Two-electron density-matrix bounds for tetrafluorohydrazine (N₂F₄), (10e, 10o)

The model geometry is C2, with these bond lengths in Å: N1–F1, N2–F3 1.42; N1–F2, N2–F4 1.36; N1–N2 1.30. Angles: F1–N1–N2 118°, F2–N1–N2 110°. Dihedrals: F1–N1–N2–F3 −41°, F2–N1–N2–F3 77°. H is the Coulomb Hamiltonian of 10 electrons in the 10 natural orbitals of a ¹A CASSCF/def2-SVP solution, with 20 inner orbitals (10 a, 10 b) kept full. This finite model is defined by its integrals in double precision, and its lower bounds say nothing about the continuum.

Orbitals (C2 labels; main atomic weights):
1 (a): σ(N1–N2); N 2p 85%, N 2s 11%
2 (b): σ(N1–F2, N2–F4); F2/F4 2p 54%, N 2p 38%
3 (a): σ(N1–F2, N2–F4); F2/F4 2p 58%, N 2p 34%
4 (a): σ(N1–F1, N2–F3); F1/F3 2p 53%, N 2p 35%
5 (b): σ(N1–F1, N2–F3); F1/F3 2p 67%, N 2p 29%
6 (a): σ*(N1–F1, N2–F3); F1/F3 2p 35%, N 2p 34%
7 (b): σ*(N–F, N–N); N 2p 29%, N 2s 26%, F1/F3 2p 20%
8 (b): σ*(N–F); N 2p 57%, F2/F4 2p 23%
9 (a): mixed; N 2p 60%, F2/F4 2p 24%
10 (b): σ*(N1–N2); N 2p 72%, N 2s 16%

The determinant Φ with occupations |2222200000⟩ lies at −505.8502 hartree. E is H's lowest singlet eigenvalue, in millihartree (mEh) from there, and −E will be called the correlation energy. How closely does each positivity condition bound E, and what does it forbid?

Energy bounds are rounded outwards (lower ones down, upper ones up). The gaps and percentages that follow come from the printed numbers, and are rounded down where marked ≥.

⟨H⟩ is linear in the one- and two-electron density matrices (the moments), so its minimum under conditions that every state obeys is a lower bound, here certified in interval arithmetic. The minimizing moments are called the optimum. With annihilators a, occupations n = a†a and their total N, ⟨B†B⟩ ≥ 0 for any linear combination B of monomials aa (D), a†a† (Q) or a†a (G). For aaa (T1) or a†aa (T2), the three-electron terms cancel in ⟨B†B + BB†⟩ ≥ 0. The moments are spin-invariant, and obey the sum rules ⟨X(N − 10)⟩ = ⟨XS_z⟩ = 0 for X = 1 or a†a. So the 10 electrons form 15 singlet and 30 triplet pairs, as do the 10 holes. The 1,355 distinct moments fill blocks of these sizes.
operators | A | B
D, Q, spin 0 | 30 | 25
D, Q, spin 1 | 20 | 25
G, spin 0 | 50 | 50
G, spin 1 | 50 | 50
T1, spin 1/2 | 165 | 165
T1, spin 3/2 | 60 | 60
T2, spin 1/2 | 500 | 500
T2, spin 3/2 | 225 | 225

H couples Φ by V = 173 mEh to a function with occupations |2221111000⟩ that lies Δ = 1945 above it, so those two alone reach about Δ/2 − √(V² + Δ²/4) = −15. Full CI (9,752 ¹A functions) gives a state Ψ with the leading weights |2222200000⟩ 0.897, |2221111000⟩ 0.013, |2222020000⟩ 0.0069, |2112201010⟩ 0.0060, |2112200110⟩ 0.0059, |2221110100⟩ 0.0055 and occupations 1.977, 1.960, 1.955, 1.949, 1.944, 0.060, 0.059, 0.042, 0.036, 0.019. Ψ proves E ≤ −194.085 and is numerically exact, so a lower bound's gap to that is its own slack. Among cheaper upper bounds, CISD (182 functions) gives −179.0, CISDT (1,030 functions) gives −180.5 and CISDTQ (3,328 functions) gives −193.50.

In the ladder, Pauli caps each spin orbital at one electron. An eigenvalue is the least value of a condition's mean square over B with coefficients of norm 1, and the last column has those below −10⁻⁵ of the next two conditions, at each optimum.
conditions | E ≥ | gap | gap over −E | seconds | eigenvalues
D | −6640 | 6445.915 | 3321% | 0.8 | Q −3.9, G −19
D+Pauli | −5357 | 5162.915 | 2660% | 0.7 | Q −1.0, G −7.7
DQ | −2622 | 2427.915 | 1251% | 0.8 | G −4.0, T1 −0.50
DG | −217.0 | 22.915 | 12% | 1.1 | Q −0.035, T1 −0.032
DQG | −212.55 | 18.465 | 9.5% | 1.2 | T1 −0.0077, T2 −0.011
DQG+T1 | −200.21 | 6.125 | 3.2% | 2.9 | T2 −0.0042
DQG+T2 | −194.605 | 0.520 | 0.27% | 29 | –
DQG+T1+T2 | −194.605 | 0.520 | 0.27% | 32 | –

D alone lets orbital 2 [σ(N1–F2, N2–F4)] hold 4.27 electrons, and Pauli closes 20% of the D gap.

The D+Pauli optimum violates Q, for example on orbitals 2 [σ(N1–F2, N2–F4)] and 5 [σ(N1–F1, N2–F3)]. For B = a†₂↑a†₅↑, B†B = (1−n₂↑)(1−n₅↑) = 1 − n₂↑ − n₅↑ + n₂↑n₅↑ has the mean 0.001 in Ψ, but −0.862 in that optimum. In all, Q closes 53% of the D+Pauli gap. Imposing this inequality alone gives E ≥ −5340, or 0.6% of the gain from Q. All of Q on these 2 orbitals gives E ≥ −5327, or 1.1% of that gain.

The DQ optimum violates G, for example on orbitals 4 [σ(N1–F1, N2–F3)] and 10 [σ*(N1–N2)]. For B = a†₄↑a₁₀↑, B†B = (1−n₄↑)n₁₀↑ = n₁₀↑ − n₄↑n₁₀↑ has the mean 0.001 in Ψ, but −1.240 in that optimum. In all, G closes 99.2% of the DQ gap. Imposing this inequality alone gives E ≥ −2616, or 0.2% of the gain from G. All of G on these 2 orbitals gives E ≥ −2615, or 0.3% of that gain.

The DG optimum violates Q, for example on orbitals 3 [σ(N1–F2, N2–F4)] and 4, 5 [σ(N1–F1, N2–F3)]. Take B₁ = a†₅↑a†₅↓, B₂ = a†₃↑a†₄↓ and B₃ = a†₃↓a†₄↑.
rounded mean of | Ψ | DG
B₁†B₁ = (1−n₅↑)(1−n₅↓) = 1 − n₅↑ − n₅↓ + n₅↑n₅↓ | 0.0148 | 0.0181
B₂†B₂ = (1−n₃↑)(1−n₄↓) = 1 − n₃↑ − n₄↓ + n₃↑n₄↓ | 0.0029 | 0.0062
B₃†B₃ = (1−n₃↓)(1−n₄↑) = 1 − n₃↓ − n₄↑ + n₃↓n₄↑ | 0.0029 | 0.0062
B₁†B₂ = a₅↓a₅↑a†₃↑a†₄↓ = a†₃↑a†₄↓a₅↓a₅↑ | 0.0032 | 0.0101
B₁†B₃ = a₅↓a₅↑a†₃↓a†₄↑ = a†₃↓a†₄↑a₅↓a₅↑ | −0.0032 | −0.0101
B₂†B₃ = a₄↓a₃↑a†₃↓a†₄↑ = a†₃↓a†₄↑a₄↓a₃↑ | −0.0023 | 0.0035
For B = B₁ − B₂ + B₃, the last column gives ⟨B†B⟩ = 0.0181 + 0.0062 + 0.0062 − 2×0.0101 − 2×0.0101 − 2×0.0035 = −0.0169, against 0.0124 in Ψ. In all, Q closes 19% of the DG gap. Imposing this 3×3 block alone gains next to nothing. All of Q on these 3 orbitals gains next to nothing.

The DQG optimum violates T1, for example on orbitals 1 [σ(N1–N2)], 7 [σ*(N–F, N–N)] and 10 [σ*(N1–N2)]. For B = a₁₀↑a₇↑a₁↑ (braces are anticommutators), {B†, B} = n₁↑n₇↑n₁₀↑ + (1−n₁↑)(1−n₇↑)(1−n₁₀↑) = 1 − n₁↑ − n₇↑ − n₁₀↑ + n₁↑n₇↑ + n₁↑n₁₀↑ + n₇↑n₁₀↑ has the mean 0.0009 in Ψ, but −0.0007 in that optimum. In all, T1 closes 67% of the DQG gap. Imposing this inequality alone gains next to nothing. All of T1 on these 3 orbitals gains next to nothing.

The DQG optimum violates T2, for example on orbitals 1 [σ(N1–N2)], 4 [σ(N1–F1, N2–F3)], 7 [σ*(N–F, N–N)], 8 [σ*(N–F)] and 10 [σ*(N1–N2)]. Take B₁ = a†₄↓a₈↑a₁↑, B₂ = a†₁↓a₇↑a₁↑ and B₃ = a†₁↓a₁₀↑a₁↑.
rounded mean of | Ψ | DQG
{B₁†, B₁} = n₁↑(1−n₄↓)n₈↑ + (1−n₁↑)n₄↓(1−n₈↑) = n₄↓ − n₁↑n₄↓ + n₁↑n₈↑ − n₄↓n₈↑ | 0.0145 | 0.0119
{B₂†, B₂} = n₁↑(1−n₁↓)n₇↑ + (1−n₁↑)n₁↓(1−n₇↑) | 0.0028 | 0.0028
{B₃†, B₃} = n₁↑(1−n₁↓)n₁₀↑ + (1−n₁↑)n₁↓(1−n₁₀↑) | 0.0016 | 0.0011
{B₁†, B₂} = −[n₁↑ + (1−n₁↑)]a†₁↓a†₈↑a₇↑a₄↓ = −a†₁↓a†₈↑a₇↑a₄↓ | 0.0010 | 0.0024
{B₁†, B₃} = −[n₁↑ + (1−n₁↑)]a†₁↓a†₈↑a₁₀↑a₄↓ = −a†₁↓a†₈↑a₁₀↑a₄↓ | 0.0015 | 0.0044
{B₂†, B₃} = [n₁↑(1−n₁↓) − (1−n₁↑)n₁↓]a†₇↑a₁₀↑ = (n₁↑ − n₁↓)a†₇↑a₁₀↑ | −0.0010 | −0.0016
For B = B₁ − B₂ − 2B₃, the last column gives ⟨B†B + BB†⟩ = 0.0119 + 0.0028 + 4×0.0011 − 2×0.0024 − 4×0.0044 − 4×0.0016 = −0.0097, against 0.0117 in Ψ. In all, T2 closes 97% of the DQG gap. Imposing this 3×3 block alone gives E ≥ −212.42, or 0.7% of the gain from T2. All of T2 on these 5 orbitals gives E ≥ −211.86, or 3.8% of that gain.

T2 closes 92% of the DQG+T1 gap. Its eigenvalue −0.0042 at that optimum belongs to B = 0.28 a†₄↓a₅↓a₅↑ + 0.26 a†₆↓a₇↓a₅↑ + 0.25 a†₇↑a₆↑a₅↑ + 0.24 a†₆↑a₇↑a₅↑ + 0.21 a†₇↓a₆↓a₅↑ + …

The optima's moments, here and above, are uncertified. In this selection, n with no arrow counts both spins, and S is an orbital's spin.
rounded mean of | Ψ | DQG+T1+T2 | DQG+T1 | DQG | DQ
n₁ | 1.977 | 1.977 | 1.974 | 1.970 | 1.000
n₂ | 1.960 | 1.959 | 1.958 | 1.956 | 1.000
n₃ | 1.955 | 1.954 | 1.952 | 1.950 | 1.000
n₄ | 1.949 | 1.948 | 1.946 | 1.946 | 1.000
n₅ | 1.944 | 1.943 | 1.941 | 1.938 | 1.000
n₆ | 0.060 | 0.060 | 0.064 | 0.065 | 1.000
n₇ | 0.059 | 0.059 | 0.062 | 0.059 | 1.000
n₈ | 0.042 | 0.042 | 0.044 | 0.049 | 1.000
n₉ | 0.036 | 0.037 | 0.037 | 0.041 | 1.000
n₁₀ | 0.019 | 0.020 | 0.020 | 0.026 | 1.000
a†₆↑a†₆↓a₅↓a₅↑ | −0.084 | −0.085 | −0.090 | −0.101 | 0.021
a†₆↑a†₆↓a₄↓a₄↑ | −0.069 | −0.069 | −0.070 | −0.074 | 0.148
a†₁₀↑a†₁₀↓a₁↓a₁↑ | −0.065 | −0.065 | −0.066 | −0.069 | 0.002
S₄·S₅ | −0.016 | −0.016 | −0.015 | −0.015 | 0.032
S₆·S₇ | −0.013 | −0.013 | −0.010 | −0.012 | 0.073

So −194.605 ≤ E ≤ −194.085. CISD provably holds at least 179.0/212.55 ≥ 84.2% of the correlation energy by DQG, and 179.0/194.605 ≥ 91.9% by DQG+T1+T2.